Bounds on the magnetization curve of the spin-1/2 Heisenberg antiferromagnet on the hyperhoneycomb lattice, J = (1/3, 1)

Spins 1/2 sit on the infinite hyperhoneycomb lattice (the three-coordinated net (10,3)-b). Its 3D cell has four sites (A1 to A4), and A2(0,1,0) is A2 shifted by (0,1,0) cells. Each cell's six bonds form two symmetry classes:
class 1, J₁ = 1/3: A1–A4, A2–A3 (making dimers)
class 2, J₂ = 1: A1–A2, A1–A2(0,1,0), A3–A4(0,0,−1), A3–A4(1,0,−1) (making chains)
H = Σ J Sᵢ·Sⱼ − h Σ Sᶻᵢ counts each bond once, with ħ = 1. Bound the ground-state energy per site e at every h ≥ 0, and the field h* at which all spins become polarized.

Decimal bounds and ranges are rounded outwards (lower ends down, upper ends up). Gaps and the trial energy's size come from the rounded bounds.

Let c₁, c₂ be the mean of ⟨S·S⟩ over each class, and m that of ⟨Sᶻ⟩. Then e = (1/6)c₁ + c₂ − hm. A piece with total spin T has Tᶻ ≤ T, so any rising line under its levels, plotted against T, is an operator inequality in Tᶻ. Averaged over the piece's symmetry copies, it holds for these means in any state. S₁, S₂, … are a piece's spins as listed, and a sum of spins shares its letter with its quantum number.

The bond A1–A4 has levels −3/4, 1/4 at T = 0, 1, so c₁ ≥ max[−3/4, 2m − 3/4].
The bond A1–A2 likewise gives c₂ ≥ max[−3/4, 2m − 3/4].
(a) On the two-arm star {A1, A2, A2(0,1,0)}, K = S₂+S₃ and T = S₁+K give S₁·K = (1/2)T(T+1) − (1/2)K(K+1) − 3/8. Its lowest level for each T is −1, 1/2 at T = 1/2, 3/2, and Tᶻ averages to 3m. So
  2c₂ ≥ max[−1, (9/2)m − 7/4].
(b) On the three-arm star {A1, A2, A4, A2(0,1,0)}, K = S₂+S₃+S₄ and T = S₁+K give S₁·K = (1/2)T(T+1) − (1/2)K(K+1) − 3/8. Its lowest level for each T is −3/4, −5/4, 3/4 at T = 0, 1, 2, and Tᶻ averages to 4m. So
  c₁ + 2c₂ ≥ max[−5/4, 8m − 13/4].

Minimizing e under these, with c₁ ≤ 1/4, c₂ ≤ 1/4 and |m| ≤ 1/2, gives a broken line:
h | optimal c₁, c₂ | optimal m | e ≥
0 to 4/3 | −1/4, −1/2 | 1/8 | −13/24 − (1/8)h
4/3 to 7/3 | −5/12, −5/12 | 1/6 | −35/72 − (1/6)h
above 7/3 | 1/4, 1/4 | 1/2 | 7/24 − (1/2)h
As e is concave in h, and its slope is at least −1/2, only the corners need proof, each by a positive combination of the inequalities:
  h = 0: e = (2/3)c₂ + (1/6)(c₁ + 2c₂) ≥ −1/3 − 5/24 = −13/24
  h = 4/3: e = (2/3)(c₂ − 2m) + (1/6)(c₁ + 2c₂) ≥ −1/2 − 5/24 = −17/24
  h = 7/3: e = (1/6)(c₁ − 2m) + (c₂ − 2m) ≥ −1/8 − 3/4 = −7/8

Trial states give upper bounds. In the cone state the spins have azimuth 0° at A1, 180° at A2, 0° at A3, 180° at A4 in every cell, and one polar angle θ. So e ≤ −(7/24) sin²θ + (7/24) cos²θ − (1/2)h cos θ, which is least at cos θ = (3/7)h, up to 1.
State 1 has A1 and A3 down and the rest up: c₁ = −1/4, c₂ = −1/4 and m = 0, so e ≤ −7/24.
State 2 has all spins up: c₁ = 1/4, c₂ = 1/4 and m = 1/2, so e ≤ 7/24 − (1/2)h.

The pieces are added one at a time below. Gaps are relative to 0.291, the size of the trial energy at h = 0. The last column is what the inequalities allow once e is at most the trial energy, before that is rounded.
h | e ≥ from bonds | with (a) | with (b) | e ≤ | gap | m over its saturated value
0 | −0.875 | −0.625 | −0.542 | −0.291 (state 1) | 86% | ≤ 0.50
0.5 | −0.875 | −0.646 | −0.605 | −0.318 (cone) | 99% | ≤ 0.61
1 | −0.875 | −0.709 | −0.667 | −0.398 (cone) | 92% | ≤ 0.72
1.5 | −0.875 | −0.771 | −0.737 | −0.532 (cone) | 70% | ≤ 0.83
2 | −0.875 | −0.834 | −0.820 | −0.720 (cone) | 34% | 0.17 to 0.93

Above h = 7/3 the lower bound equals the polarized state's energy, so h* ≤ 7/3 < 2.334. The cone is lower than that state up to h = 7/3. So h* = 7/3 exactly.